Symmetry sectors of hard-core bosons on a square pyramid

The bonds ⟨ij⟩ are 1–2, 1–4, 1–5, 2–3, 2–5, 3–4, 3–5, 4–5. N bosons, at most one to a site, have H = Σ [V nᵢnⱼ + t(bᵢ†bⱼ + bⱼ†bᵢ)]. Enclose the lowest eigenvalue E₀, and find its symmetry, for
  (a) N = 2; t = 1; V = −2
  (b) N = 2; t = 2; V = −1
  (c) N = 2; t = 2; V = 1 on 1–2, 1–4, 2–3, 3–4 and 2 elsewhere

Bounds are rounded outwards (lower ones down, upper ones up), and the distance from E₀ to the levels of any other sector is rounded down.

(a) Split the 10 states by their signs under the site swap (1 2)(3 4) and the site swap (1 3)(2 4). In a sector, the amplitudes of a few configurations fix the rest, and each row below gives Hψ at one of them.

Sector (+ +), on 11000, 10100, 10010, 10001: [[−2, 2, 0, 2], [2, 0, 2, 2], [0, 2, −2, 2], [1, 1, 1, 0]]. Its characteristic polynomial is x⁴ + 4x³ − 10x² − 48x − 40 = (x + 2)(x³ + 2x² − 14x − 20). At x = −4.2 − u, x³ + 2x² − 14x − 20 is −(u³ + 10.6u² + 22.12u + 0.008), which has no zero for u ≥ 0, and at x = −4.19 it has the other sign, about 0.21. The factor x + 2 vanishes at −2. So the lowest root lies between −4.2 and −4.19.

Sector (+ −), on 11000, 10001: [[−2, 2], [1, −2]]. Each diagonal entry, less the sizes of the rest of its row, gives the start of a Gershgorin disc: −4, −3. So no level is below −4.

Sector (− +), on 10100, 10001: [[0, 2], [1, −4]]. Its polynomial is x² + 4x − 2. The lowest root is −2 − √6 ≈ −4.4495.

Sector (− −), on 10010, 10001: [[−2, 2], [1, −2]]. Gershgorin's discs start at −4, −3. So no level is below −4.

So E₀ = −2 − √6 ≈ −4.4495, in sector (− +). Every level of the other sectors is at least 0.24 higher. A bound from the fully symmetric sector alone would have been false.

(b) Split the 10 states by their signs under the site swap (1 2)(3 4) and the site swap (1 3)(2 4).

Sector (+ +), on 11000, 10100, 10010, 10001: [[−1, 4, 0, 4], [4, 0, 4, 4], [0, 4, −1, 4], [2, 2, 2, 3]]. Its polynomial is x⁴ − x³ − 61x² − 99x − 40 = (x + 1)(x³ − 2x² − 59x − 40). At x = −6.33 − u, x³ − 2x² − 59x − 40 is −(u³ + 20.99u² + 86.5267u + 0.303…), and at x = −6.32 it is about 0.56. The factor x + 1 vanishes at −1. So the lowest root lies between −6.33 and −6.32.

Sector (+ −), on 11000, 10001: [[−1, 4], [2, −1]]. Gershgorin's discs start at −5, −3. So no level is below −5.

Sector (− +), on 10100, 10001: [[0, 4], [2, −5]]. Its polynomial is x² + 5x − 8. The lowest root is −5/2 − √57/2 ≈ −6.2749.

Sector (− −), on 10010, 10001: [[−1, 4], [2, −1]]. Gershgorin's discs start at −5, −3. So no level is below −5.

So −6.33 ≤ E₀ ≤ −6.32, in sector (+ +). Every level of the other sectors is at least 0.04 higher.

(c) Split the 10 states by their signs under the site swap (1 2)(3 4) and the site swap (1 3)(2 4).

Sector (+ +), on 11000, 10100, 10010, 10001: [[1, 4, 0, 4], [4, 0, 4, 4], [0, 4, 1, 4], [2, 2, 2, 6]]. Its polynomial is x⁴ − 8x³ − 43x² + 122x − 72 = (x − 1)(x³ − 7x² − 50x + 72). At x = −5.23 − u, x³ − 7x² − 50x + 72 is −(u³ + 22.69u² + 105.2787u + 1.02…), and at x = −5.22 it is about 0.025. The factor x − 1 vanishes at 1. So the lowest root lies between −5.23 and −5.22.

Sector (+ −), on 11000, 10001: [[1, 4], [2, 2]]. Gershgorin's discs start at −3, 0. So no level is below −3.

Sector (− +), on 10100, 10001: [[0, 4], [2, −2]]. Gershgorin's discs start at −4, −4. So no level is below −4.

Sector (− −), on 10010, 10001: [[1, 4], [2, 2]]. Gershgorin's discs start at −3, 0. So no level is below −3.

So −5.23 ≤ E₀ ≤ −5.22, in sector (+ +). Every level of the other sectors is at least 1.22 higher.